Seven quantum particles joined as a network of 12 bonds: bounds from springs

Seven distinguishable particles of mass 1 move in the three-dimensional continuum at zero total momentum. They are bonded along 12, 13, 15, 16, 17, 25, 26, 34, 35, 36, 45, 46, and H = Σpᵢ²/2mᵢ + Σ_bonds v(r), with ħ = 1. Bound the ground-state energy E for v = −1/r and v = r⁴.

Bounds are rounded outwards (lower ones down, upper ones up), and the constants in their formulas in the safe direction. Percentages come from the printed numbers.

If the kinetic energy is at least Σap², with each p conjugate to its bond, then E is at least the sum of the lowest levels e(a) of ap² + v. The naive split divides each particle's 1/2m equally among its bonds. Any springs kr²/2 on the bonds give a split that wastes nothing: if their ground state has ⟨r²⟩ = (3/2)D on a bond, then a = kD²/2 and p = Σₗ⟨rₗ·r⟩pₗ/⟨r²⟩ (optimized Hall–Post). In the tables D, a and e are rounded down in turn, and sums count each bond of a row. For k = 1 the normal modes' z = ω² solve (z − 4)(z⁵ − 20z⁴ + 150z³ − 516z² + 785z − 392) = 0, and are 0.942, 2.66, 4, 4.23, 5.81, 6.35, so Σω = ΣD ≈ 11.59.
bonds | naive a | D | a
12 | 1/10 + 1/6 = 4/15 | 0.93887 | 0.44073
13 | 1/10 + 1/8 = 9/40 | 0.89564 | 0.40108
15, 16 | 1/10 + 1/8 = 9/40 | 0.89013 | 0.39616
17 | 1/10 + 1/2 = 3/5 | 1.28699 | 0.82817
25, 26 | 1/6 + 1/8 = 7/24 | 0.97803 | 0.47827
34 | 1/8 + 1/6 = 7/24 | 0.95743 | 0.45833
35, 36 | 1/8 + 1/8 = 1/4 | 0.91013 | 0.41416
45, 46 | 1/6 + 1/8 = 7/24 | 0.97755 | 0.47780

For v = −1/r, scaling gives e(a) = −0.25/a. The best springs obey k ∝ 1/D^(3/2), solved by iteration (0.06 s) and rounded.
bond | naive e | e at k = 1 | tuned k | D | a | e
12 | −0.9375 | −0.5673 | 0.87 | 1.0147 | 0.4478 | −0.5583
13 | −1.1112 | −0.6234 | 1 | 0.9239 | 0.4267 | −0.5859
15 (×2) | −1.1112 | −0.6311 | 0.99 | 0.9318 | 0.4297 | −0.5819
17 | −0.4167 | −0.3019 | 0.2 | 2.7029 | 0.7305 | −0.3423
25 (×2) | −0.8572 | −0.5228 | 0.81 | 1.0610 | 0.4559 | −0.5484
34 | −0.8572 | −0.5455 | 0.85 | 1.0280 | 0.4491 | −0.5567
35 (×2) | −1.0000 | −0.6037 | 0.97 | 0.9430 | 0.4312 | −0.5798
45 (×2) | −0.8572 | −0.5233 | 0.81 | 1.0630 | 0.4576 | −0.5464
Summing over bonds gives E ≥ −10.9738 (naive), −6.5999 (k = 1) and −6.5562 (tuned k). Parabolas α + 0.141 kr²/2 that touch v lie above it, so envelope theory gives Σα + (3/2)Σω ≤ −8.7351 + 15.5052 × √0.141, and E ≤ −2.9129. A Gaussian with variances sD has ⟨H⟩ ≤ 3.8763/s − 9.2876/√s, so E ≤ −5.5632 at s = 0.697. Write it as exp(−ρ²/4s). Any function of this hyperradius ρ sees at most −0.86140∇² − 37.735/ρ in 18 dimensions, the operator that reproduces those terms, so E ≤ −5.7198.
Thus −6.5562 ≤ E ≤ −5.7198. Relative to the best upper bound, the three splits fall short by 92%, 15% and 15%, and the envelope misses by 49%. Tuning the springs closes 5% of the gap left at k = 1.

For v = r⁴, scaling gives e(a) ≥ 3.79967 a^(2/3). The best springs obey k ∝ D, solved by iteration (0.05 s) and rounded.
bond | naive e | e at k = 1 | tuned k | D | a | e
12 | 1.574 | 2.2005 | 0.8 | 1.04501 | 0.43681 | 2.1874
13 | 1.405 | 2.0664 | 0.78 | 1.00697 | 0.39545 | 2.0471
15 (×2) | 1.405 | 2.0495 | 0.77 | 0.99892 | 0.38416 | 2.0079
17 | 2.703 | 3.3508 | 1 | 1.29943 | 0.84425 | 3.3941
25 (×2) | 1.671 | 2.3237 | 0.83 | 1.08265 | 0.48643 | 2.3501
34 | 1.671 | 2.2587 | 0.82 | 1.06099 | 0.46153 | 2.2692
35 (×2) | 1.507 | 2.1111 | 0.79 | 1.01911 | 0.41024 | 2.0978
45 (×2) | 1.671 | 2.3222 | 0.83 | 1.07991 | 0.48397 | 2.3422
Summing over bonds gives E ≥ 19.861 (naive), 27.4894 (k = 1) and 27.4938 (tuned k). Parabolas α + 3.93 kr²/2 that touch v lie below it, so envelope theory gives Σα + (3/2)Σω ≥ −7.830 + 15.793 × √3.93, and E ≥ 23.478. A Gaussian with variances sD has ⟨H⟩ ≤ 3.9485/s + 205.05 s², so E ≤ 27.841 at s = 0.213. Functions of its hyperradius see at most −0.87745∇² + 0.56959 ρ⁴ in 18 dimensions, so E ≤ 27.749.
Thus 27.4938 ≤ E ≤ 27.749. Relative to the best upper bound, the three splits fall short by 28%, 0.94% and 0.92%, and the envelope misses by 15%. Tuning the springs closes 2% of the gap left at k = 1.